Choosing moments to bound the energy of a seven-site cluster with 11 bonds in the attractive Hubbard model

The seven sites have one orbital each, and the 11 bonds are 1–2–3–4–5, 6–7, 1–5, 1–7, 3–6, 3–7, 4–6 and 4–7. The Hamiltonian is H = −t Σ hᵢⱼ + U Σ nᵢ↑nᵢ↓, where hᵢⱼ = Σσ (c†ᵢσ cⱼσ + h.c.) hops along a bond. Here t = −1 and U = −6, so energies are in units of |t|.

E₀ is the lowest energy of this finite lattice model with four electrons. Which of 10 families of constraints raise a lower bound on it most?

Bounds are rounded outwards (lower ones down, upper ones up), and in the table of candidates, shares between 1.5% and 2% are rounded down. Unless stated otherwise, gaps and percentages come from the printed numbers.

The one-electron levels are −2.221, −1.618, −1.109, −0.208, 0.618, 1.153 and 3.385, so four free electrons close a shell below a gap of 0.509, at a total of −7.68. With the interaction, the best determinant found gives E₀ ≤ −14.0441, and a Lanczos vector of spin 0 over 441 determinants gives E₀ ≤ −14.9401. Their difference, 0.8960, serves as the correlation energy.

A ground state makes the matrix ⟨A†B⟩ positive semidefinite for A, B in any list of operators, and has ⟨A†(Σnᵢ − 4)⟩ = 0, so the least ⟨H⟩ under these conditions is a lower bound. The first list has 1, cᵢσ, nᵢ, nᵢ↑nᵢ↓, cᵢ↑cᵢ↓, the spins Sᵢ and their adjoints. Averaging over spin rotations and the symmetry (2↔5, 3↔4) leaves 99 unknown moments, and the bound is −19.6789, which up to rounding is the free value plus U for two pairs. No state has the optimal moments found. They make site 3 empty, single and double with probabilities p₀ = 0.560, p₁ = 0.000 and p₂ = 0.440, for which Cauchy–Schwarz limits √(⟨h₂₃⟩² + ⟨h₃₄⟩² + ⟨h₃₆⟩² + ⟨h₃₇⟩²) to √(8p₁)(√p₀ + √p₂) = 0.00, yet they have √(1.317² + 1.135² + 0.034² + 0.548²) = 1.82.

At site 1 the equations of motion are
  [c₁↑, H] = c₂↑ + c₅↑ + c₇↑ − 6n₁↓c₁↑,
  [n₁↓c₁↑, H] = −6n₁↓c₁↑ + (n₁↓c₂↑ − S⁻₁c₂↓ + c†₂↓c₁↑c₁↓) + (n₁↓c₅↑ − S⁻₁c₅↓ + c†₅↓c₁↑c₁↓) + (n₁↓c₇↑ − S⁻₁c₇↓ + c†₇↓c₁↑c₁↓).
They suggest some of these 10 candidates, each taken together with adjoints, spin-rotated images and i ↔ j:
- Hubbard operators: nᵢ↓cᵢ↑ on the 7 sites
- bond hops: c†ᵢσ cⱼσ′ on the 11 bonds
- spin-dressed electrons: Sᶻᵢcⱼ↑ + S⁻ᵢcⱼ↓ on the 11 bonds
- charge-dressed electrons: nᵢcⱼ↑ on the 11 bonds
- pair-dressed holes: c†ⱼ↓cᵢ↑cᵢ↓ on the 11 bonds
- exchange operators: Sᵢ·Sⱼ on the 11 bonds
- spin twists: Sᵢ×Sⱼ on the 11 bonds
- distant spin dressings: Sᶻᵢcₖ↑ + S⁻ᵢcₖ↓ on the 10 pairs i, k two bonds apart
- two-site density matrices: ρ ⪰ 0 on the 11 bonds
- three-site density matrices: ρ ⪰ 0 on the 18 connected triples

Each round tries every candidate left. The table gives the share of the remaining gap that it closes, and the best is kept. A row ends when its family is kept. We stop after six rounds. Figures for sets whose bounds aren't printed use unrounded values.

candidate | round 1 | round 2 | round 3 | round 4 | round 5 | round 6
Hubbard operators | 86%
bond hops | 82% | 15% | 11% | 0.5% | 0.2% | 1%
spin-dressed electrons | 60% | 27% | 30% | 28%
charge-dressed electrons | 0% | 62%
pair-dressed holes | 0% | 23% | 53%
exchange operators | 0% | 0% | 0% | 0% | 0.3% | <0.1%
spin twists | 0% | 0% | 0% | 0% | 0% | <0.1%
distant spin dressings | 23% | 1.7% | 5% | 6% | 13% | 10%
two-site density matrices | 56% | 13% | 5% | 0.2% | 0.1% | 0%
three-site density matrices | 84% | 61% | 41% | 21% | 27%

round | added | moments | largest block | seconds for the kept set | E₀ ≥ | gap/correlation energy
1 | Hubbard operators | 136 | 10 | 0.05 | −15.5816 | 72%
2 | charge-dressed electrons | 334 | 23 | 0.1 | −15.1813 | 27%
3 | pair-dressed holes | 647 | 36 | 0.4 | −15.0544 | 13%
4 | spin-dressed electrons | 1065 | 49 | 1.2 | −15.0227 | 9.2%
5 | three-site density matrices | 1388 | 49 | 2.8 | −15.0007 | 6.8%
6 | distant spin dressings | 1797 | 60 | 4.9 | −14.9949 | 6.1%

The charge-dressed electrons work together with the Hubbard operators: they raise the bound by under 0.001 in round 1, but by 0.4003 in round 2. Once the Hubbard operators are in, the gain from three-site density matrices falls from 3.966 to 0.393. Leaving one family out of the final set multiplies its gap by 4.1 (Hubbard operators), 1.88 (charge-dressed electrons), 1.72 (pair-dressed holes), 1.48 (spin-dressed electrons), 1.32 (three-site density matrices) and 1.11 (distant spin dressings).

Here are some uncertified moments of the optima found, beside the symmetry-averaged trial state's. Spin correlations are left out where the energy needn't fix them yet.

moment | round 1 | round 2 | round 6 | trial state
⟨n₁⟩ | 0.443 | 0.649 | 0.590 | 0.562
⟨n₂⟩ | 0.273 | 0.378 | 0.343 | 0.313
⟨n₃⟩ | 0.817 | 0.849 | 0.889 | 0.935
⟨n₆⟩ | 0.597 | 0.245 | 0.318 | 0.295
⟨n₇⟩ | 0.781 | 0.653 | 0.630 | 0.646
⟨n₁↑n₁↓⟩ | 0.164 | 0.254 | 0.232 | 0.220
⟨n₂↑n₂↓⟩ | 0.095 | 0.141 | 0.127 | 0.114
⟨n₃↑n₃↓⟩ | 0.350 | 0.362 | 0.381 | 0.402
⟨n₆↑n₆↓⟩ | 0.270 | 0.100 | 0.136 | 0.125
⟨n₇↑n₇↓⟩ | 0.332 | 0.262 | 0.254 | 0.260
⟨h₁₂⟩ | −0.437 | −0.560 | −0.485 | −0.446
⟨h₁₇⟩ | −0.752 | −0.791 | −0.711 | −0.711
⟨h₂₃⟩ | −0.631 | −0.679 | −0.649 | −0.644
⟨h₃₄⟩ | −0.533 | −0.563 | −0.575 | −0.597
⟨h₃₆⟩ | −0.415 | −0.247 | −0.277 | −0.280
⟨h₃₇⟩ | −0.486 | −0.476 | −0.433 | −0.450
⟨h₆₇⟩ | −0.411 | −0.175 | −0.194 | −0.180
⟨S₁·S₂⟩ | – | – | −0.024 | −0.021
⟨S₁·S₇⟩ | – | – | −0.036 | −0.036
⟨S₂·S₃⟩ | – | – | −0.033 | −0.033
⟨S₃·S₄⟩ | – | – | −0.025 | −0.027
⟨S₃·S₆⟩ | – | – | −0.012 | −0.012
⟨S₃·S₇⟩ | – | – | −0.018 | −0.019

With the multipliers checked in interval arithmetic, the families kept give −14.9949 ≤ E₀ ≤ −14.9401. For other values of U, here is the bracket with the first list and Hubbard operators, and the share of it that one more family closes.

U | −8 | −2 | 1 | 2 | 4 | 8 | 16
E₀ ≤ | −18.351 | −9.422 | −7.052 | −6.610 | −6.285 | −5.958 | −5.715
E₀ ≥ | −18.996 | −9.665 | −7.206 | −7.048 | −6.931 | −6.867 | −6.834
bond hops | 15% | 23% | 62% | 57% | 56% | 50% | 47%
spin-dressed electrons | 26% | 48% | 82% | 74% | 76% | 73% | 71%
charge-dressed electrons | 69% | 58% | 56% | 46% | 52% | 49% | 48%
pair-dressed holes | 27% | 24% | 39% | 23% | 16% | 7% | 3%
exchange operators | 0% | 0% | 0% | 0% | 0% | 0% | 0%
spin twists | 0% | 0% | 0% | 0% | 0% | 0% | 0%
distant spin dressings | 1% | 7% | 25% | 22% | 22% | 17% | 13%
two-site density matrices | 17% | 5% | 21% | 21% | 17% | 10% | 7%
three-site density matrices | 64% | 50% | 72% | 64% | 66% | 61% | 57%